Delsarte–Yudin and Cohn–Woo three-point bounds for 24 particles on the sphere S² with the Riesz repulsion 1/r²

N = 24 classical particles lie on the unit sphere in ℝ³, and r is the chord between two. The energy E sums 1/r² over all 276 pairs, and E₀ is its minimum.

Bounds are rounded outwards (lower ones down, upper ones up) after allowing for numerical error, which can move even a round value. The percentages that pairs and triples leave or close come from the printed bounds, and shares of the slack are rounded so that they add up.

With t = x·y = 1 − r²/2, a pair has f(t) = 1/(2 − 2t). The zonal polynomials of S² are P₁ = t, P₂ = (3t² − 1)/2, P₃ = (5t³ − 3t)/2, P₄ = (35t⁴ − 30t² + 3)/8, P₅ = (63t⁵ − 70t³ + 15t)/8, P₆ = (231t⁶ − 315t⁴ + 105t² − 5)/16, … By the addition theorem, each structure factor S_k = 1 + (1/12) Σ_pairs P_k(t) is a sum of squares. For h = Σ c_k P_k,
E = 288 c₀ − 12 h(1) + Σ_pairs (f − h) + 12 Σ_(k≥1) c_k S_k,
so E₀ ≥ 288 c₀ − 12 h(1) if h ≤ f and c₁, c₂, … ≥ 0.

Where should h touch f? The uniform moments are ⟨t^j⟩ = 0, 1/3, 0, 1/5, 0, 1/7, 0, 1/9, … If S₁ to S_m vanished, a particle's 23 partners would have Σ t^j = 24⟨t^j⟩ − 1 = −1, 7, −1, 19/5, −1, 17/7, −1, 5/3, … up to j = m. Rule m, the Gauss or Radau quadrature for these sums, puts w partners at each root t of a polynomial. As f's derivatives are nonnegative, its Hermite interpolant there is an h ≤ f. Each has c_k ≥ 0, and proves E₀ ≥ 12 Σ w f. The last column is the rule's own 1 + Σ w P_(m+1)(t), which no real configuration can make negative. All entries are calculated from the unrounded t and w.
m | polynomial | t (w) | f(t) | lower bound | S_(m+1)
1 | 23t + 1 | −1/23 (23) | 0.4792 | 132.2 | −10
2 | (t + 1)(11t − 3) | −1 (5.71), 3/11 (17.29) | 0.2500, 0.6875 | 159.7 | −11
3 | 10t² + t − 3 | −3/5 (11.36), 1/2 (11.64) | 0.3125, 1.000 | 182.2 | −7.0
4 | (t + 1)(15t² − 4t − 3) | −1 (2.5), −1/3 (11.57), 3/5 (8.93) | 0.2500, 0.3750, 1.250 | 193.4 | −6.7
5 | 25t³ + 5t² − 13t − 1 | −0.792 (6.14), −0.076 (9.94), 0.668 (6.91) | 0.2789, 0.4649, 1.506 | 200.99 | −4.2
6 | (t + 1)(35t³ − 5t² − 15t + 1) | −1 (1.33), −0.621 (7.07), 0.066 (8.64), 0.698 (5.95) | 0.2500, 0.3084, 0.5353, 1.656 | 203.99 | −2.8
7 | 70t⁴ + 35t³ − 45t² − 15t + 3 | −0.891 (3.3), −0.465 (6.62), 0.146 (7.55), 0.710 (5.52) | 0.2644, 0.3413, 0.5852, 1.726 | 204.999 | 0.88
At m = 8, the rule has a root outside (−1, 1). Rule 7 has S₉ = 7.4, S₁₀ = 0.36, S₁₁ = −2.2, S₁₂ = 1.2, S₁₃ = −0.013. Imposing S_k ≥ 0 up to k = 24 gives 205.198.

For an explicit h of degree 5, round the nodes to −0.8, −0.8, −0.1, −0.1, 0.7, 0.7 (doubled where h is tangent). Calculated unrounded and shown to 4 decimals, f's divided differences are
order 0: 0.2778, 0.2778, 0.4545, 0.4545, 1.6667, 1.6667
order 1: 0.1543, 0.2525, 0.4132, 1.5152, 5.5556
order 2: 0.1403, 0.2296, 1.3774, 5.0505
order 3: 0.1275, 0.7652, 4.5914
order 4: 0.4251, 2.5508
order 5: 1.4171
h = 0.2778 + 0.1543(t + 0.8) + 0.1403(t + 0.8)² + 0.1275(t + 0.8)²(t + 0.1) + 0.4251(t + 0.8)²(t + 0.1)² + 1.4171(t + 0.8)²(t + 0.1)²(t − 0.7)
= 0.4956 + 0.4083t + 0.0113t² + 0.4818t³ + 1.9839t⁴ + 1.4171t⁵
= 0.8961 + 1.3047 P₁ + 1.1412 P₂ + 0.8225 P₃ + 0.4535 P₄ + 0.1799 P₅.
Here f − h = (t + 0.8)²(t + 0.1)²(t − 0.7)² f⁽⁶⁾(ξ)/720 ≥ 0, h(1) = 4.798 and E₀ ≥ 200.5.

Could real particles follow rule 7? Call its shells A, B, C, D. The polynomials ℓ_a = Σ ℓ_ak P_k that are 1 on shell a and 0 on the others are 0.1163 − 0.432 P₁ + 0.3686 P₂ − 0.5656 P₃, 0.3397 − 0.1935 P₁ + 0.0765 P₂ + 1.3084 P₃, 0.2211 − 0.1432 P₁ − 1.2044 P₂ − 1.1193 P₃, 0.3229 + 0.7687 P₁ + 0.7594 P₂ + 0.3765 P₃. Sums of their products would be uniform averages, so a pair in shell c, at t, would carry 24 Σ ℓ_ak ℓ_bk P_k(t)/n_k − ℓ_a(1)δ_bc − ℓ_b(1)δ_ac triangles with the other sides a and b, where n_k = 1, 3, 5, 7 counts harmonics. The table uses the unrounded t and ℓ, and takes each triangle on one of its sides.
ab on c | Gram determinant | count
AA on A | −2.796 | −0.003
AB on A | −1.542 | 0.01
AC on A | −0.378 | 0.013
AD on A | 0.036 | 2.284
BB on A | −0.611 | −0.012
BC on A | 0.089 | 3.468
BD on A | 0.074 | 3.157
CC on A | 0.126 | 3.982
CD on A | −0.504 | 0.089
DD on A | −1.702 | −0.007
BB on B | 0.151 | 2.182
BC on B | 0.609 | 1.783
BD on B | 0.37 | 1.663
CC on B | 0.722 | 1.789
CD on B | 0.162 | 2.25
DD on B | −0.694 | 0.035
CC on C | 0.943 | 1.523
CD on C | 0.483 | 1.717
DD on C | 0.117 | 1.793
DD on D | 0.203 | 2.033
The count is negative for AA on A, BB on A and DD on A. The count is positive, although a negative determinant forbids the triangle, for AB on A, AC on A, CD on A and DD on B.

For three distinct particles x, y, z let u = x·y, v = x·z, p = y·z − uv and q = (1 − u²)(1 − v²). The zonal polynomials of the azimuths about x become Q₀ = 1, Q₁ = p, Q₂ = 2p² − q, Q₃ = 4p³ − 3pq, Q₄ = 8p⁴ − 8p²q + q², Q₅ = 16p⁵ − 20p³q + 5pq², … Averaged over triples, M_k[i, j] = 22⟨u^i v^j Q_k⟩ + ⟨u^(i+j) (1 − u²)^k⟩ is positive semidefinite, by the same addition theorem, and the Gram determinant requires q ≥ p². A semidefinite program adds this up to total degree D, and interval arithmetic verifies its bound.
D | moments | nearest shells t (w) with w > 0.06, uncertified | lower bound | seconds
14 | 146 | …, −0.62 (2.7), −0.42 (4.3), 0.06 (4.7), 0.25 (3.3), 0.71 (5.4) | 205.199 | 6.4
16 | 203 | …, 0.04 (3.5), 0.2 (3.8), 0.37 (0.6), 0.71 (3.9), 0.73 (1.4) | 205.260 | 10

The best of 1000 numerical descents has, numerically, the point group O and the same distances around every particle, with t from −0.963 to 0.741. Its verified energy gives 205.260 ≤ E₀ ≤ 205.659. Pairs alone leave 0.22% of the upper bound. Triples close 0.2% of that at D = 14 and 13.4% at D = 16, leaving 0.19%.

At D = 16 the gain over pairs (uncertified) falls to 94% without q ≥ p², 88% without M₀, 24% without M₁, 40% without M₂, 22% without M₃, 91% without M₄ and 94% without M₅. These tests don't cover the other constraints. S₁ to S₁₀ are 0, 0.00017, 0, 0.00022, 0, 0.0011, 0, 1.7, 5.7, 0.30 in the relaxed optimum (where 0 means under 10⁻⁴) and 0, 0, 0, 0.0064, 0, 0.026, 0, 2.4, 4.3, 0.77 in the trial. On the trial, the certificate's slack comes from penalized triangles (69%), the S_k (10%), M₅ (7%) and smaller terms (14%). No pair's slack can exceed the gap, so interval bounds on it show that a ground state has every r ≥ 0.41.